Ground-state bootstrap of a Kerr oscillator

A bosonic mode a has, with no cut-off on the number of quanta,
  H = a†²a² − 6a†a − (a†²a + a†a²).
Bound its lowest eigenvalue E₀ on both sides.

Bounds, including derived ones, are rounded outwards (lower ones down, upper ones up). Widths and growth factors come from the printed numbers, and keep two significant digits.

Means are taken in a ground state, averaged over complex conjugation, so they are real. The equation of motion is
  [a, H] = 2a†a² − 2a†a − a² − 6a
For y(m, n) = ⟨a†ᵐaⁿ⟩, stationarity is the recursion
  2(m − n) y(m + 1, n + 1) − (m − 2n) y(m + 1, n) − (2m − n) y(m, n + 1) + (m − n)(m + n − 7) y(m, n) + n(n − 1) y(m, n − 1) − m(m − 1) y(m − 1, n) = 0
Some of its first cases, as ⟨[O, H]⟩ = 0, are
  O = a: 2⟨a†a²⟩ − ⟨a²⟩ − 2⟨a†a⟩ − 6⟨a⟩ = 0
  O = a²: 4⟨a†a³⟩ − 2⟨a³⟩ − 4⟨a†a²⟩ − 10⟨a²⟩ − 2⟨a⟩ = 0
  O = a†a²: 2⟨a†²a³⟩ − 3⟨a†²a²⟩ − 4⟨a†a²⟩ − 2⟨a†a⟩ = 0
  O = a³: 6⟨a†a⁴⟩ − 3⟨a⁴⟩ − 6⟨a†a³⟩ − 12⟨a³⟩ − 6⟨a²⟩ = 0
No operator lowers the ground energy, so ⟨O†[H, O]⟩ ≥ 0:
  O = a: −2⟨a†²a²⟩ + 3⟨a†a²⟩ + 6⟨a†a⟩ ≥ 0
  O = a†: 2⟨a†²a²⟩ − 3⟨a†a²⟩ − 2⟨a†a⟩ − 4⟨a⟩ − 6 ≥ 0
  O = a†a: ⟨a†a²⟩ ≥ 0
  O = a²: −4⟨a†³a³⟩ + 6⟨a†²a³⟩ + 10⟨a†²a²⟩ + 2⟨a†a²⟩ ≥ 0
  O = a†²: 4⟨a†³a³⟩ − 6⟨a†²a³⟩ + 14⟨a†²a²⟩ − 30⟨a†a²⟩ − 16⟨a†a⟩ − 24⟨a⟩ − 20 ≥ 0

For a short certificate, H equals −32.27 + v†Gv, where the positive pivots of G's Gaussian elimination show that it is a sum of squares:
  v = (a², a†a, a, a†, 1), G = [0.0714, 0, −0.343, 0, 0.4506; 0, 0.9286, 0.413, −1.07, −5.033; −0.343, 0.413, 1.8904, −0.4506, −4.624; 0, −1.07, −0.4506, 1.247, 5.694; 0.4506, −5.033, −4.624, 5.694, 31.023], pivots ≈ 0.071, 0.93, 0.059, 0.0032, 0.038
So E₀ ≥ −32.27.

By themselves, squares O†O with O above degree 2 add nothing, since their leading terms can't cancel. They count in the rows that impose both ⟨O†O⟩ ≥ 0 and ⟨O†[H, O]⟩ ≥ 0. The table has the least and greatest ⟨H⟩ that the constraints allow, for all O up to a degree, from exactly checked semidefinite duals. The width between them is relative to 2.17, the best upper bound's gain over the best coherent state, whose energy is about −30.042.

constraints | free moments | lower | upper | width | seconds
squares only | 8 | −32.2102 | none | — | 0.02
both, degree 2 | 7 | −32.2101 | −20.64 | 5.3 | 0.04
both, degree 3 | 10 | −32.2079572 | −32.2039 | 0.0019 | 0.07
both, degree 4 | 13 | −32.20795470 | −32.2079490 | 2.6×10⁻⁶ | 0.1
both, degree 5 | 16 | −32.20795470 | −32.20795469 | 4.6×10⁻⁹ | 0.2

A trial state with 70 oscillator states gives E₀ ≤ −32.20795469. With constraints left out at degree 3, each bound's distance from the opposite end of the best interval, [−32.20795470, −32.20795469], grows by the factor in brackets:

restriction | lower | upper
O above degree 2 only annihilates | −32.20857 (×250) | −20.65 (×2900)
O above degree 2 has at most one creation operator | −32.20842 (×190) | −21.87 (×2500)
⟨O†[H, O]⟩ ≥ 0 only to degree 2, stationarity kept | −32.20808 (×50) | −21.90 (×2500)
⟨O†O⟩ only to degree 2 | −32.20865 (×280) | −32.144 (×16)

With ⟨H⟩ at most the trial state's energy, the constraints bound other means, beside uncertified values.

mean of | certified at degree 3 | an optimum with squares only
a†a | [7.28369, 7.28370] | 7.28
a†²a² | [48.26820, 48.26825] | 48.26
a† + a | [5.27475, 5.27476] | 5.27
a†² + a² | [12.76468, 12.76471] | 12.76

The best coherent state, rounded to a = 2.6, gives E₀ ≤ −30.014. On the Fock states |5⟩, |6⟩, |7⟩, |8⟩, |9⟩,
  H = [−10, −5√6, 0, 0, 0; −5√6, −6, −6√7, 0, 0; 0, −6√7, 0, −14√2, 0; 0, 0, −14√2, 8, −24; 0, 0, 0, −24, 18],
and the vector (0.58, 0.95, 1, 0.76, 0.38) gives E₀ ≤ −30.1. The ratio ⟨a†²a²⟩/⟨a†a⟩² is in [0.9098, 0.9099], so the number distribution is narrower than Poisson's. The variance of a + a† is in [0.5089, 0.5092], below the vacuum's 1.